Cluster expansion of a lattice gas on the simple cubic lattice: how to share the energy among clusters

The infinite simple cubic lattice consists of the integer points (x, y, z), with metric R² = x² + y² + z². Each site has an occupation n = 0 or 1, and H = Σ V nᵢnⱼ + Σ W nᵢnⱼnₖ + Σ Y nᵢnⱼnₖnₗ − Σ μ nᵢ, counting each pair once, with couplings labelled by symmetry class. W₁ acts on every image of the right triangle (0,0,0), (1,0,0), (0,1,0) (12 per site). W₂ acts on every image of the straight row (0,0,0), (1,0,0), (2,0,0) (3 per site). W₃ acts on every image of the right triangle (0,0,0), (1,1,0), (0,0,1) (24 per site). Y acts on every image of the square (0,0,0), (1,0,0), (0,1,0), (1,1,0) (3 per site).

class | R² | example | pairs per site
1 | 1 | (0,0,0) to (1,0,0) | 3
2 | 2 | (0,0,0) to (1,1,0) | 6
3 | 3 | (0,0,0) to (1,1,1) | 4

Bound the ground-state energy per site, E₀, for (V₁, V₂, V₃, W₁, W₂, W₃, Y, μ) = (12, 6, 2, −1, −1, 1, 3, 80), (3, 1, 1, −1, −1, 1, 1, 39) and (5, 2, 4, 1, −3, 2, 2, 81).

With spatial averages θ = ⟨n⟩, P = ⟨nᵢnⱼ⟩, T = ⟨nᵢnⱼnₖ⟩ and U = ⟨nᵢnⱼnₖnₗ⟩, the energy per site is E = 3V₁P₁ + 6V₂P₂ + 4V₃P₃ + 12W₁T₁ + 3W₂T₂ + 24W₃T₃ + 3YU − μθ. If a cluster's energy ε averages to E over its symmetry images, then E₀ ≥ min ε. Equal shares divide each coefficient by the number of such terms in the cluster. Optimized shares, from a linear program, move weight between terms that are congruent under the lattice's symmetries. Consistent marginals also allow differences of congruent products that are not in H, which average to zero too. Every bound is checked exactly on all states. The clusters need not be nested, and a site's letter also stands for its value.

sites | cluster | terms in θ, P₁, P₂, P₃, T₁, T₂, T₃, U | states up to symmetry
6 | a (−1,0,0), b (0,0,0), c (1,0,0), d (0,1,0), e (0,0,1), f (0,1,1) | 6, 6, 6, 2, 8, 1, 6, 1 | 36
10 | a (0,0,−1), b (1,0,−1), c (0,−1,0), d (1,−1,0), e (0,0,0), f (1,0,0), g (0,1,0), k (1,1,0), l (0,0,1), m (1,0,1) | 10, 13, 16, 8, 24, 4, 32, 4 | 123
12 | a (0,0,0), b (1,0,0), c (2,0,0), d (0,1,0), e (1,1,0), f (2,1,0), g (0,0,1), k (1,0,1), l (2,0,1), m (0,1,1), o (1,1,1), p (2,1,1) | 12, 20, 22, 8, 44, 4, 48, 11 | 378
13 | a (−1,0,−1), b (0,0,−1), c (0,1,−1), d (−1,−1,0), e (0,−1,0), f (−1,0,0), g (0,0,0), k (1,0,0), l (0,1,0), m (1,1,0), o (0,−1,1), p (0,0,1), r (1,0,1) | 13, 18, 24, 12, 36, 3, 48, 6 | 828

The 6-site cluster can be checked by hand. The table below lists its states up to symmetry, with their sums of the terms in θ, P₁, P₂, P₃, T₁, T₂, T₃, U, and their energies.
For (12, 6, 2, −1, −1, 1, 3, 80), equal shares for (θ, P₁, P₂, P₃, T₁, T₂, T₃, U) are (−40/3, 6, 6, 4, −3/2, −3, 4, 9), which gives ε₁ ≥ −32. Adding −(1/4)f − (71/24)(d + e) + (37/12)(a + c) − (53/24)(df + ef) + (17/6)(bd + be) − (5/8)(ab + bc) + (31/12)de − (31/48)(ad + ae + cd + ce) + (65/12)def − (59/12)bde − (1/8)(abd + abe + bcd + bce), which averages to 0, gives ε₁′ ≥ −313/12.
For (3, 1, 1, −1, −1, 1, 1, 39), equal shares are (−13/2, 3/2, 1, 2, −3/2, −3, 4, 3), which gives ε₂ ≥ −32. Adding −(85/22)f + (3/22)(a + c) + (79/22)b − (40/11)(df + ef) + (59/11)(bd + be) − (19/11)(ab + bc) + (59/11)de − (41/44)(ad + ae + cd + ce) − (18/11)bf + (81/22)def − (21/11)(bdf + bef) − (107/22)bde + (5/4)(abd + abe + bcd + bce) + (1/4)(adf + aef + cdf + cef) − (1/2)(abf + bcf), which averages to 0, gives ε₂′ ≥ −210/11.
For (5, 2, 4, 1, −3, 2, 2, 81), equal shares are (−27/2, 5/2, 2, 8, 3/2, −9, 8, 6), which gives ε₃ ≥ −49. Adding −(371/26)f + (34/13)(d + e) + (43/26)(a + c) + (149/26)b + (9/13)(df + ef) − (9/13)(bd + be) + (127/13)de − (127/52)(ad + ae + cd + ce) − (145/26)def + (32/13)(bdf + bef) − (345/26)bde + (181/52)(abd + abe + bcd + bce), which averages to 0, gives ε₃′ ≥ −461/13.

abcdef | sums of its terms | 6ε₁ | 48ε₁′ | 2ε₂ | 44ε₂′ | 2ε₃ | 52ε₃′
000000 | 0, 0, 0, 0, 0, 0, 0, 0 | 0 | 0 | 0 | 0 | 0 | 0
000001 | 1, 0, 0, 0, 0, 0, 0, 0 | −80 | −652 | −13 | −456 | −27 | −1444
000010 | 1, 0, 0, 0, 0, 0, 0, 0 | −80 | −782 | −13 | −286 | −27 | −566
000011 | 2, 1, 0, 0, 0, 0, 0, 0 | −124 | −1252 | −23 | −836 | −49 | −1844
000110 | 2, 0, 1, 0, 0, 0, 0, 0 | −124 | −1152 | −24 | −292 | −50 | −520
000111 | 3, 2, 1, 0, 1, 0, 0, 0 | −141 | −1252 | −34 | −840 | −64 | −1844
001000 | 1, 0, 0, 0, 0, 0, 0, 0 | −80 | −492 | −13 | −280 | −27 | −616
001001 | 2, 0, 0, 1, 0, 0, 0, 0 | −136 | −952 | −22 | −648 | −38 | −1644
001010 | 2, 0, 1, 0, 0, 0, 0, 0 | −124 | −1017 | −24 | −563 | −50 | −1205
001011 | 3, 1, 1, 1, 0, 0, 1, 0 | −120 | −1103 | −22 | −838 | −40 | −1651
001110 | 3, 0, 3, 0, 0, 0, 0, 0 | −132 | −1130 | −33 | −566 | −69 | −1182
001111 | 4, 2, 3, 1, 1, 0, 2, 0 | −77 | −654 | −23 | −652 | −35 | −1258
010000 | 1, 0, 0, 0, 0, 0, 0, 0 | −80 | −640 | −13 | −128 | −27 | −404
010001 | 2, 0, 1, 0, 0, 0, 0, 0 | −124 | −1004 | −24 | −612 | −50 | −1744
010010 | 2, 1, 0, 0, 0, 0, 0, 0 | −124 | −998 | −23 | −112 | −49 | −876
010011 | 3, 2, 1, 0, 1, 0, 0, 0 | −141 | −1252 | −34 | −840 | −64 | −1844
010110 | 3, 2, 1, 0, 1, 0, 0, 0 | −141 | −1252 | −34 | −96 | −64 | −1348
010111 | 4, 4, 2, 0, 4, 0, 0, 1 | −86 | −776 | −42 | −840 | −56 | −1844
011000 | 2, 1, 0, 0, 0, 0, 0, 0 | −124 | −874 | −23 | −418 | −49 | −890
011001 | 3, 1, 1, 1, 0, 0, 1, 0 | −120 | −854 | −22 | −660 | −40 | −1398
011010 | 3, 2, 1, 0, 1, 0, 0, 0 | −141 | −1053 | −34 | −410 | −64 | −1126
011011 | 4, 3, 2, 1, 2, 0, 2, 0 | −86 | −731 | −25 | −709 | −31 | −846
011110 | 4, 3, 3, 0, 3, 0, 0, 0 | −131 | −1128 | −46 | −402 | −72 | −1362
011111 | 5, 5, 4, 1, 6, 0, 3, 1 | 20 | 116 | −26 | −530 | 0 | −194
101000 | 2, 0, 0, 0, 0, 0, 0, 0 | −160 | −984 | −26 | −560 | −54 | −1232
101001 | 3, 0, 0, 2, 0, 0, 0, 0 | −192 | −1252 | −31 | −840 | −49 | −1844
101010 | 3, 0, 2, 0, 0, 0, 0, 0 | −168 | −1252 | −35 | −840 | −73 | −1844
101011 | 4, 1, 2, 2, 0, 0, 2, 0 | −116 | −954 | −21 | −840 | −31 | −1458
101110 | 4, 0, 5, 0, 0, 0, 0, 0 | −140 | −1108 | −42 | −840 | −88 | −1844
101111 | 5, 2, 5, 2, 1, 0, 4, 0 | −13 | −56 | −12 | −464 | −6 | −672
111000 | 3, 2, 0, 0, 0, 1, 0, 0 | −186 | −1252 | −39 | −840 | −89 | −1844
111001 | 4, 2, 1, 2, 0, 1, 2, 0 | −134 | −848 | −26 | −840 | −48 | −1520
111010 | 4, 3, 2, 0, 2, 1, 0, 0 | −176 | −1252 | −51 | −840 | −97 | −1844
111011 | 5, 4, 3, 2, 3, 1, 4, 0 | −49 | −354 | −22 | −710 | −16 | −316
111110 | 5, 4, 5, 0, 5, 1, 0, 0 | −139 | −1148 | −64 | −840 | −98 | −1844
111111 | 6, 6, 6, 2, 8, 1, 6, 1 | 108 | 864 | −16 | −352 | 38 | 988

For (12, 6, 2, −1, −1, 1, 3, 80), take particles only at (0,0,0), (1,0,0), (0,1,0), (0,0,1), with periods (2,0,0), (0,2,0), (0,0,2) (8-site cell, space group Pm-3m). Its moments (θ, P₁, P₂, P₃, T₁, T₂, T₃, U) are (1/2, 1/4, 1/4, 0, 1/8, 1/4, 0, 0), so E₀ ≤ −97/4. The table gives a lowest state of each cluster under equal shares, and its lower bounds. Gaps, in brackets, are relative to the ordering energy (a uniformly random configuration’s energy minus this one’s), −293/16 + 97/4 = 95/16. An entry “same” repeats the bound to its left.

sites | lowest state | equal | optimized | marginals
6 | 101001 | −32 (131%) | −313/12 (31%) | same
10 | 0110001001 | −28 (63%) | −293/12 (2.8%) | −97/4
12 | 101101101101 | −494/15 (146%) | −97/4 | same
13 | 1011010101101 | −367/13 (67%) | −97/4 | same

So E₀ = −97/4. On 6 sites equal shares pick 101001, which, averaged over the cluster's symmetries, gives ⟨d⟩ = 0 but ⟨f⟩ = 1, although these are congruent. On 10 sites optimized shares still allow 0001110100 (1/6), 0011011100 (1/3), 0101010101 (1/6), 0110001011 (1/6), 0110111001 (1/12) and 0111001101 (1/12), which give ⟨adef⟩ = 1/24 but ⟨abce⟩ = 0.

For (3, 1, 1, −1, −1, 1, 1, 39), take vacancies only at (0,0,0), (1,0,0), (0,0,1), with periods (2,0,0), (0,2,0), (0,0,2) (8-site cell, space group P4/mmm). Its moments are (5/8, 5/12, 1/3, 1/4, 1/4, 5/12, 1/8, 1/6), so E₀ ≤ −147/8. Gaps, in brackets, are relative to the ordering energy, −215/16 + 147/8 = 79/16. Consistent marginals gain nothing over optimized shares on these clusters.

sites | lowest state | equal | optimized
6 | 111110 | −32 (276%) | −210/11 (14%)
10 | 0101110101 | −2917/130 (82%) | −147/8
12 | 101101101101 | −1262/55 (93%) | −147/8
13 | 0100111110010 | −22 (73%) | −147/8

So E₀ = −147/8. On 6 sites equal shares pick 111110, which gives ⟨bd⟩ = 1 but ⟨df⟩ = 0.

For (5, 2, 4, 1, −3, 2, 2, 81), take particles only where x + y + z ≡ 0 mod 2 (2-site cell, rock-salt order). Its moments are (1/2, 0, 1/2, 0, 0, 0, 0, 0), so E₀ ≤ −69/2. Gaps, in brackets, are relative to the ordering energy, −23 + 69/2 = 23/2. Consistent marginals gain nothing over optimized shares on these clusters.

sites | lowest state | equal | optimized
6 | 111110 | −49 (126%) | −461/13 (8.4%)
10 | 0101110101 | −4853/130 (25%) | −69/2
12 | 101101101101 | −468/11 (70%) | −69/2
13 | 0100111110010 | −489/13 (27%) | −69/2

So E₀ = −69/2. On 6 sites equal shares pick 111110, which gives ⟨abd⟩ = 1 but ⟨def⟩ = 0.

The linear programs for the two largest clusters took 0.2 s on 12 sites and 0.4 s on 13 sites.